How low can the lattice energy of rigid-ion AgCaF₃ be, over all crystal structures?

Ions are modelled as classical hard spheres with central point charges: Ag⁺ of radius 1.15 Å, Ca²⁺ of radius 1 Å and F⁻ of radius 1.35 Å. Two ions that don't overlap have the energy Z_i Z_j/r, with r in Å, so the unit is e²/(4πε₀ Å), about 14.4 eV. The radii only define a model, which needn't reproduce a real compound. Bound E₀, the infimum of the Ewald energy per formula unit over all periodic arrangements with the composition AgCaF₃, at any density and with any cell.

Bounds are rounded outwards (lower ones down, upper ones up), and the separate crystals' energies up. Gaps come from the printed bounds, as does the final percentage saved, which is rounded up.

Onsager spreads each charge over its ion's surface. By Newton's theorem no pair energy changes, and the total with the self-energies Z²/(2R) is a nonnegative field energy. So E₀ ≥ −(1/1.15 + 4/1 + 3/1.35)/2 ≈ −(0.8696 + 4 + 2.2222)/2 ≥ −3.546. Shells of like sign may overlap, since that only lowers their repulsion. So the cations' shells can grow by δ if the anions' shrink by δ. The best δ solves 1/(1.15 + δ)² + 4/(1 + δ)² = 3/(1.35 − δ)², and δ = 0.31 gives E₀ ≥ −(1/1.46 + 4/1.31 + 3/1.04)/2 ≈ −(0.6849 + 3.0534 + 2.8846)/2 ≥ −3.312.

The contact distances are Ag–Ag 2.3, Ag–Ca 2.15, Ag–F 2.5, Ca–Ca 2, Ca–F 2.35, F–F 2.7, and the radius ratios are 0.85 and 0.74. Each structure type (or its antitype) below has its free parameters tuned within a range and is shrunk until ions touch. Only the nearest shells are listed.
type | F around Ag | F around Ca | touching, to 0.5% | volume (Å³) | E, at most
ilmenite (c/a = 2.61) | 6 at 2.50–2.51, 3 at 4.11 | 6 at 2.35, 3 at 4.12 | Ag–F, Ca–F | 87.8 | −2.727
tilted perovskite (c/a = 2.42) | 3 at 2.50, 6 at 3.24 | 6 at 2.35, 6 at 4.60 | Ag–F, Ca–F | 90.7 | −2.705
cubic perovskite | 12 at 3.32, 24 at 5.76 | 6 at 2.35, 24 at 5.25 | Ca–F | 104 | −2.633
BaNiO₃ (c/a = 1) | 6 at 3.33, 6 at 3.96 | 6 at 2.35, 6 at 5.25 | Ca–F | 126 | −2.534
The first is R-3 (hexagonal axes) with a = 6.158 and c/a = 2.605, Ca at (0, 0, 0.352), Ag at (0, 0, 0.148), F at (0.287, −0.008, 0.257). Separate crystals, AgF (CsCl type, −0.705) + CaF₂ (fluorite type, −2.144), give −2.849, which is lower.
The ilmenite type lies 0.585 above the better smearing bound. No shells overlap in it, so all of that is field energy.

More generally, replace each pair energy by a smooth h_ij(r) that is no larger beyond contact. If the matrix of Fourier transforms ĥ_ij(k) is positive semidefinite, the sum of h over all pairs and self-pairs is a sum of squares over k, so E₀ ≥ −[h_AgAg(0) + h_CaCa(0) + 3h_FF(0)]/2. A semidefinite program takes h_ij as a Gaussian-smoothed pair energy plus a polynomial in r² times a Gaussian, and interval arithmetic verifies it. Its dual is the relaxed optimum, a set of neighbour shells (uncertified, and counted only above 0.02 neighbours) that no crystal need have. Gaps are relative to the best lattice energy found.
method | F touching Ag | F touching Ca | h_AgAg(0), h_CaCa(0), h_FF(0) | lower bound | gap | seconds (per Gaussian width)
ionic radii | – | – | 0.8696, 4.0000, 0.7407 | −3.546 | 24% | –
shifted radii | – | – | 0.685, 3.053, 0.962 | −3.312 | 16% | –
degree 3 | 5.71 | 13.2 | 0.6470, 2.8706, 0.8387 | −3.017 | 5.9% | 0.95
degree 7 | 5.4 | 11.9 | 0.623, 2.769, 0.846 | −2.965 | 4.1% | 1.5
degree 15 | 5.4 | 11.7 | 0.6198, 2.7570, 0.8473 | −2.960 | 3.9% | 4.5
degree 23 | 5.4 | 11.7 | 0.6198, 2.7569, 0.8472 | −2.960 | 3.9% | 9.1
So −2.960 ≤ E₀ ≤ −2.849.

nearest shells | relaxed optimum | ilmenite type
Ag around Ag | 1.89 at 5.10, 2.64 at 6.04 | 3 at 3.61, 1 at 4.75
Ca around Ag | 5.21 at 3.53, 2.66 at 4.92 | 1 at 3.27, 3 at 4.12
F around Ag | 5.4 at 2.50, 14.6 at 4.66 | 6 at 2.50–2.51, 3 at 4.11
Ca around Ca | 9.2 at 3.35, 7 at 4.74 | 3 at 3.61, 1 at 4.75
F around Ca | 11.7 at 2.35, 32.2 at 4.48 | 6 at 2.35, 3 at 4.12
F around F | 9.33 at 2.74, 17.9 at 4.23 | 1 at 3.02, 2 at 3.10
Without the hard cores between like charges, the gap grows by less than a hundredth of itself.

So forming AgCaF₃ from the separate crystals above can save at most 3.9% of their lattice energy.